Bazley's bounds for two particles in a one-dimensional trap, with inverse-quartic repulsion

Two particles in ℝ have H = ½(p₁² + p₂² + r₁² + r₂²) + V in oscillator units, with V = 20/r⁴ at distance r. E is the lowest level with odd relative parity (as for polarized fermions) and an unexcited centre of mass.

Bounds are rounded outwards (lower ones down, upper ones up). Gaps come from the printed numbers.

Write the state as f(r) times the free r exp(−r²/4). On f, H = 2 + K + V, and means ⟨…⟩ have the weight r² exp(−r²/2). Here Krᵏ = k rᵏ − k(k + 1) rᵏ⁻², so Kr² = −6 + 2r². ⟨Krᵏ⟩ = 0 gives ⟨r²⟩ = 3, ⟨r⁴⟩ = 15, ⟨r⁶⟩ = 105 and ⟨r⁸⟩ = 945.

K has eigenfunctions f₀ = 1 and f₁ = 1 − (1/3)r², at 0 and 2, and ⟨f₁²⟩ = ⟨1 − (2/3)r² + (1/9)r⁴⟩ = 1 − 2 + 5/3 = 2/3. If P projects on the first n, Schwarz's inequality gives Bazley's V ≥ P(PV⁻¹P)⁻¹P. K plus this smaller operator is an n × n matrix with all other levels untouched, so its levels are lower bounds. V⁻¹ = r⁴/20 needs
⟨f₀|r⁴|f₀⟩ = ⟨r⁴⟩ = 15
⟨f₀|r⁴|f₁⟩ = ⟨r⁴ − (1/3)r⁶⟩ = 15 − 35 = −20
⟨f₁|r⁴|f₁⟩ = ⟨r⁴ − (2/3)r⁶ + (1/9)r⁸⟩ = 15 − 70 + 105 = 50.
Normalized, V⁻¹ ≈ [[0.7500, −1.225], [−1.225, 3.750]], which is inverted before rounding.
n = 1 gives the level 20/15 ≈ 1.333 < 2, so E − 2 ≥ 1.333.
For n = 2, inverting and adding K gives [[2.857, 0.933], [0.933, 2.571]], with lowest eigenvalue 2.714 − √(0.143² + 0.933²) ≈ 1.770 < 4, so E − 2 ≥ 1.770.

Against the weight's r², ⟨r⁻⁴⟩ diverges, so first-order theory gives no upper bound. Here are the bounds on E − 2, with gaps relative to V's shift of this level, about 1.80.
n | lower | below the final upper bound
1 | 1.333 | 26%
2 | 1.770 | 1.9%
4 | 1.774 | 1.6%
8 | 1.7951 | 0.46%
16 | 1.80299 | 0.018%
32 | 1.803279 | 0.0018%
The last step divides the gap by 0.018/0.0018 ≈ 10. Inner projections and Rayleigh–Ritz on 24 powers of r, odd ones included and the trial ones starting at r (0.22 s), give 1.80331118 ≤ E − 2 ≤ 1.80331132. Altogether 3.80331118 ≤ E ≤ 3.80331132.